Anderson's cluster bound for the quantum Blume–Capel model on the infinite chain

Each site is bonded to its two nearest neighbours. For spins 1, H = Σ J SᵢᶻSⱼᶻ + Σ D (Sᵢᶻ)² − Σ h Sᵢˣ. Enclose the ground-state energy per site, e₀, for
  (a) J = −1; D = 2; h = 3
  (b) J = −1; D = 1; h = 2
  (c) J = −1; D = 2; h = 2

Bounds are rounded outwards (lower ones down, upper ones up). Percentages come from the rounded numbers as printed.

(a) The lattice contains an open chain of three sites, with bonds 1–2, 2–3. Let K be the same model on this cluster, with J = −2; D = 4 on site 2 and 2 elsewhere; h = 6 on site 2 and 3 elsewhere. Its couplings total ΣJ = −4, ΣD = 8, Σh = 12, which is what H has for 4 sites, counting half of each bond at a site. The lattice's symmetries reach every site and every bond, so all copies of K add up to a multiple of H. Hence e₀ is at least K's lowest level divided by that number of sites.

To avoid roots, write each coefficient as ψ times √2 for every site with Sᶻ = 0. No off-diagonal element is positive, so by Perron–Frobenius some ground state is nonnegative and has every symmetry. Up to the site permutation (1 3), and flipping all spins, the amplitudes (with their weights) are ψ₁ on ↑↑↑ (2), ψ₂ on ↑↑0 (8), ψ₃ on ↑↑↓ (4), ψ₄ on ↑0↑ (4), ψ₅ on ↑00 (16), ψ₆ on ↑0↓ (4), ψ₇ on ↑↓↑ (2), ψ₈ on ↑↓0 (8), ψ₉ on 0↑0 (8), ψ₁₀ on 000 (8). The weight w counts the configurations that share an amplitude, times 2 for each site with Sᶻ = 0. K is symmetric for the squared norm Σ wψ², and ⟨K⟩ = Σ wψ(Kψ)/Σ wψ². On the amplitudes, K acts as
  (Kψ)₁ = 4ψ₁ − 6ψ₂ − 6ψ₄
  (Kψ)₂ = −(3/2)ψ₁ + 4ψ₂ − (3/2)ψ₃ − 6ψ₅ − 3ψ₉
  (Kψ)₃ = −3ψ₂ + 8ψ₃ − 6ψ₆ − 3ψ₈
  (Kψ)₄ = −3ψ₁ + 4ψ₄ − 6ψ₅ − 3ψ₇
  (Kψ)₅ = −3ψ₂ − (3/2)ψ₄ + 2ψ₅ − (3/2)ψ₆ − 3ψ₈ − 3ψ₁₀
  (Kψ)₆ = −6ψ₃ − 6ψ₅ + 4ψ₆
  (Kψ)₇ = −6ψ₄ + 12ψ₇ − 6ψ₈
  (Kψ)₈ = −(3/2)ψ₃ − 6ψ₅ − (3/2)ψ₇ + 8ψ₈ − 3ψ₉
  (Kψ)₉ = −3ψ₂ − 3ψ₈ + 4ψ₉ − 6ψ₁₀
  (Kψ)₁₀ = −6ψ₅ − 6ψ₉
For any positive ψ, the lowest level is a weighted average of the entry-by-entry ratios Kψ/ψ, as the overlap of ψ with that nonnegative ground state shows. So the least ratio is a lower bound (Barta). ψ = (53, 60, 37, 52, 70, 51, 28, 44, 70, 96) gives Kψ = (−460, −525, −322, −455, −1229/2, −438, −240, −751/2, −608, −840), so e₀ ≥ (−1229/140)/4 = −1229/560 ≥ −2.1947.

For an upper bound, give every site the unnormalized amplitudes (3, 4√2, 3) on ↑, 0, ↓, with ⟨Sᶻ⟩ = 0, ⟨(Sᶻ)²⟩ = 9/25 and ⟨Sˣ⟩ = 24/25. With 1 bond per site, e₀ ≤ 2·(9/25) − 3·(24/25) = −2.16.

Hence −2.1947 ≤ e₀ ≤ −2.16, a gap of 0.99% of the trial energy's depth below the spectrum's mean (at 4/3).

(b) The lattice contains an open chain of three sites, with bonds 1–2, 2–3. Let K be the same model on this cluster, with J = −3; D = 4 on site 2 and 1 elsewhere; h = 8 on site 2 and 2 elsewhere. Its couplings total ΣJ = −6, ΣD = 6, Σh = 12, which is what H has for 6 sites.

Now
  (Kψ)₁ = −4ψ₂ − 8ψ₄
  (Kψ)₂ = −ψ₁ + 2ψ₂ − ψ₃ − 8ψ₅ − 2ψ₉
  (Kψ)₃ = −2ψ₂ + 6ψ₃ − 8ψ₆ − 2ψ₈
  (Kψ)₄ = −4ψ₁ + 2ψ₄ − 4ψ₅ − 4ψ₇
  (Kψ)₅ = −4ψ₂ − ψ₄ + ψ₅ − ψ₆ − 4ψ₈ − 2ψ₁₀
  (Kψ)₆ = −8ψ₃ − 4ψ₅ + 2ψ₆
  (Kψ)₇ = −8ψ₄ + 12ψ₇ − 4ψ₈
  (Kψ)₈ = −ψ₃ − 8ψ₅ − ψ₇ + 8ψ₈ − 2ψ₉
  (Kψ)₉ = −2ψ₂ − 2ψ₈ + 4ψ₉ − 8ψ₁₀
  (Kψ)₁₀ = −4ψ₅ − 8ψ₉
ψ = (96, 83, 49, 74, 82, 62, 37, 51, 78, 99) gives Kψ = (−924, −791, −470, −712, −788, −596, −352, −490, −748, −952), so e₀ ≥ (−77/8)/6 = −77/48 ≥ −1.6042.

For an upper bound, give every site the unnormalized amplitudes (3, 4√2, 3) on ↑, 0, ↓, with ⟨Sᶻ⟩ = 0, ⟨(Sᶻ)²⟩ = 9/25 and ⟨Sˣ⟩ = 24/25. With 1 bond per site, e₀ ≤ 9/25 − 2·(24/25) = −1.56.

Hence −1.6042 ≤ e₀ ≤ −1.56, a gap of 2.0% of the trial energy's depth below the spectrum's mean (at 2/3).

(c) The lattice contains an open chain of three sites, with bonds 1–2, 2–3. Let K be the same model on this cluster, with J = −2; D = 6 on site 2 and 1 elsewhere; h = 6 on site 2 and 1 elsewhere. Its couplings total ΣJ = −4, ΣD = 8, Σh = 8, which is what H has for 4 sites.

Now
  (Kψ)₁ = 4ψ₁ − 2ψ₂ − 6ψ₄
  (Kψ)₂ = −(1/2)ψ₁ + 5ψ₂ − (1/2)ψ₃ − 6ψ₅ − ψ₉
  (Kψ)₃ = −ψ₂ + 8ψ₃ − 6ψ₆ − ψ₈
  (Kψ)₄ = −3ψ₁ + 2ψ₄ − 2ψ₅ − 3ψ₇
  (Kψ)₅ = −3ψ₂ − (1/2)ψ₄ + ψ₅ − (1/2)ψ₆ − 3ψ₈ − ψ₁₀
  (Kψ)₆ = −6ψ₃ − 2ψ₅ + 2ψ₆
  (Kψ)₇ = −6ψ₄ + 12ψ₇ − 2ψ₈
  (Kψ)₈ = −(1/2)ψ₃ − 6ψ₅ − (1/2)ψ₇ + 9ψ₈ − ψ₉
  (Kψ)₉ = −ψ₂ − ψ₈ + 6ψ₉ − 6ψ₁₀
  (Kψ)₁₀ = −2ψ₅ − 6ψ₉
ψ = (32, 38, 20, 35, 51, 32, 16, 27, 49, 79) gives Kψ = (−158, −191, −97, −176, −513/2, −158, −72, −130, −245, −396), so e₀ ≥ (−171/34)/4 = −171/136 ≥ −1.2574.

For an upper bound, give every site the unnormalized amplitudes (2, 3√2, 2) on ↑, 0, ↓, with ⟨Sᶻ⟩ = 0, ⟨(Sᶻ)²⟩ = 4/13 and ⟨Sˣ⟩ = 12/13. With 1 bond per site, e₀ ≤ 2·(4/13) − 2·(12/13) = −16/13 ≤ −1.2307.

Hence −1.2574 ≤ e₀ ≤ −1.2307, a gap of 1.0% of the trial energy's depth below the spectrum's mean (at 4/3).